Onsager's lower bound for Nh⁴³⁺

The nihonium ion Nh⁴³⁺ has 70 electrons and a fixed nucleus, with H = Σᵢ(−½∇ᵢ² − 113/rᵢ) + W (continuum, nonrelativistic, atomic units), where W sums 1/rᵢⱼ over 2415 pairs. Bound its lowest energy E by replacing W with a one-electron potential.

Bounds are rounded outwards (lower ones down, upper ones up). Gaps and percentages come from the printed numbers.

The Hartree–Fock determinant [Xe] 4f¹⁴ 5d² ³F gives E ≤ −40854. Its repulsion, 10954, is a spherical Hartree energy of 11493 less X = 539 for exchange and self-interaction. Dropping W leaves hydrogenic shells with 2, 8, 18, 32 and 10 electrons, so E ≥ −113²(2/2 + 8/8 + 18/18 + 32/32 + 10/50) ≥ −53630.

Smear each electron into a unit cloud ∝ exp(−|x − xᵢ|²/s²). By Newton's theorem two clouds repel by at most 1/rᵢⱼ, and the 70 clouds minus any screening charge σ have positive Coulomb energy, a square that we drop. If σ is a sum of Gaussians with charges q and radii a,

W ≥ Σᵢu(rᵢ) − D,  u(r) = Σq erf(r/√(a² + s²))/r − 1/(√(2π)s),  D = ΣΣqq′/√(π(a² + a′²)).

The electrons are now independent, so E is at least the sum of the 70 lowest levels of −½∇² − 113/r + u, less D. One Gaussian, with q = 59.6, a = 0.14 and s = 0.038, makes u = 59.6 erf(r/√0.021044)/r − 1/(0.038√(2π)) and D = 59.6²/(0.14√(2π)) ≤ 10122.20. Sturm counts bound the levels from below, per electron: 1s² −5933.13, 2s² −1165.78, 2p⁶ −1159.50, 3s² −352.24, 3p⁶ −342.40, 3d¹⁰ −320.85, 4s² −154.87, 4p⁶ −148.55, 4d¹⁰ −134.87, 4f¹⁴ −111.03, 5s² −92.77, 5p⁶ −89.76, 5d² −83.60, so E ≥ −32117.66 − 10122.20 ≥ −42240.

Mean radii run from 0.013 to 0.51, so let each electron take, at each r, the allowed s that makes u largest. Each row refits the parameters (the first four rows start from the later ones), and its gap is measured from −40854.

Gaussians in σ | total charge | allowed widths | E ≥ | gap | gap/X | seconds
1 | 59.6 | 0.038 | −42240 | 1386 | 2.57 | 0.7
4 | 70 | 0.032 | −41818 | 964 | 1.79 | 0.7
4 | 70.2 | 0.019, 0.057 | −41528 | 674 | 1.25 | 0.9
5 | 69.8 | 0.015, 0.033, 0.076 | −41453 | 599 | 1.11 | 0.9
1 | 58 | all | −41999 | 1145 | 2.12 | 0.5
2 | 66.8 | all | −41430 | 576 | 1.07 | 0.6
3 | 68.9 | all | −41383 | 529 | 0.981 | 2
4 | 69.8 | all | −41376 | 522 | 0.968 | 2
5 | 70.1 | all | −41375 | 521 | 0.967 | 3

Of the first row's gap, more Gaussians alone remove 30%, free widths alone 17%, and both 62%.

With the single width 0.032, (q, a) = (4.9, 0.038), (14.1, 0.077), (33.1, 0.19), (17.9, 0.38) gives D ≤ 10907.46 and, per electron, the lower bounds 1s² −5853.91, 2s² −1122.06, 2p⁶ −1106.96, 3s² −346.84, 3p⁶ −335.02, 3d¹⁰ −308.61, 4s² −142.20, 4p⁶ −135.88, 4d¹⁰ −122.77, 4f¹⁴ −103.70, 5s² −78.38, 5p⁶ −75.36, 5d² −69.40, so E ≥ −30910.50 − 10907.46 ≥ −41818.

The last row's (q, a) = (1.4, 0.012), (4.9, 0.032), (13.3, 0.078), (33.2, 0.19), (17.3, 0.4) gives D ≤ 11308.40 (the unrounded sum of self-energies near 65.2, 299, 905, 2314, 298 and cross terms near 226, 266, 275, 68.3, 872, 953, 238, 2426, 637, 1464). At a few radii, with one term for each Gaussian and the smeared electron's self-energy last, adding the terms as rounded:

r | best s | u(r) | screened charge 113 − ru
0.01 | 0.0095 | 90 + 161 + 190 + 197 + 49 − 42 = 645 | 106.6
0.02 | 0.012 | 63 + 145 + 186 + 196 + 49 − 33 = 606 | 100.9
0.05 | 0.021 | 27.9 + 91.7 + 164.6 + 191.6 + 48.5 − 19.0 = 505.3 | 87.7
0.1 | 0.033 | 14.0 + 48.9 + 120.4 + 178.2 + 47.6 − 12.1 = 397.0 | 73.3
0.2 | 0.057 | 7.0 + 24.5 + 66.3 + 140.5 + 44.6 − 7.0 = 275.9 | 57.8
0.5 | 0.16 | 2.80 + 9.80 + 26.60 + 66.11 + 31.11 − 2.49 = 133.93 | 46.0
1 | 0.38 | 1.40 + 4.90 + 13.30 + 33.17 + 17.12 − 1.05 = 68.84 | 44.2

Its lowest levels, beside those of the bare nucleus:

subshell | electrons | −113²/2n² | level ≥ | running sum
1s | 2 | −6385 | −5753.72 | −11507.44
2s | 2 | −1596 | −1095.35 | −13698.14
2p | 6 | −1596 | −1070.70 | −20122.34
3s | 2 | −709 | −340.06 | −20802.46
3p | 6 | −709 | −327.06 | −22764.82
3d | 10 | −709 | −302.21 | −25786.92
4s | 2 | −399 | −136.18 | −26059.28
4p | 6 | −399 | −129.63 | −26837.06
4d | 10 | −399 | −117.18 | −28008.86
4f | 14 | −399 | −99.71 | −29404.80
5s | 2 | −255 | −69.78 | −29544.36
5p | 6 | −255 | −66.64 | −29944.20
5d | 2 | −255 | −60.81 | −30065.82

So E ≥ −30065.82 − 11308.40 ≥ −41375, and the gap of 521 is 1.3% of the upper bound's size and 4.8% of the repulsion. Deleting each Gaussian in turn, without refitting, costs 60, 343, 1117, 2621 and 307.

Evaluating each step in the determinant splits the gap (uncertified):

source | first row | last row
smearing | 594 | 227
square: clouds about their spherical mean | 386 | 289
square: that mean minus σ | 354 | 1
the rest: orbital relaxation, mesh and rounding | 52 | 4

The hole energy, u minus the potential of σ, stands in for exchange. Per electron:

orbital | ⟨r⟩ | s there | exchange | hole energy | ratio
1s | 0.013 | 0.010 | −40.0 | −61.0 | 1.5
2s | 0.055 | 0.022 | −17.0 | −29.5 | 1.7
2p | 0.047 | 0.020 | −17.0 | −32.7 | 1.9
3s | 0.14 | 0.043 | −9.02 | −16.3 | 1.8
3p | 0.13 | 0.040 | −8.90 | −17.2 | 1.9
3d | 0.11 | 0.036 | −8.77 | −18.2 | 2.1
4s | 0.28 | 0.077 | −4.99 | −9.07 | 1.8
4p | 0.27 | 0.074 | −4.84 | −9.30 | 1.9
4d | 0.26 | 0.071 | −4.56 | −9.50 | 2.1
4f | 0.24 | 0.066 | −4.23 | −9.73 | 2.3
5s | 0.50 | 0.16 | −2.21 | −4.71 | 2.1
5p | 0.51 | 0.16 | −1.97 | −4.71 | 2.4
5d | 0.51 | 0.16 | −1.92 | −4.65 | 2.4

Summed over the determinant's electrons, hole energies overshoot exchange by 42, 119, 159, 161 and 27 in shells n = 1, 2, 3, 4 and 5. The gap is 8.8 times the 5d orbital's binding energy, 59.4, far too coarse for ionization energies.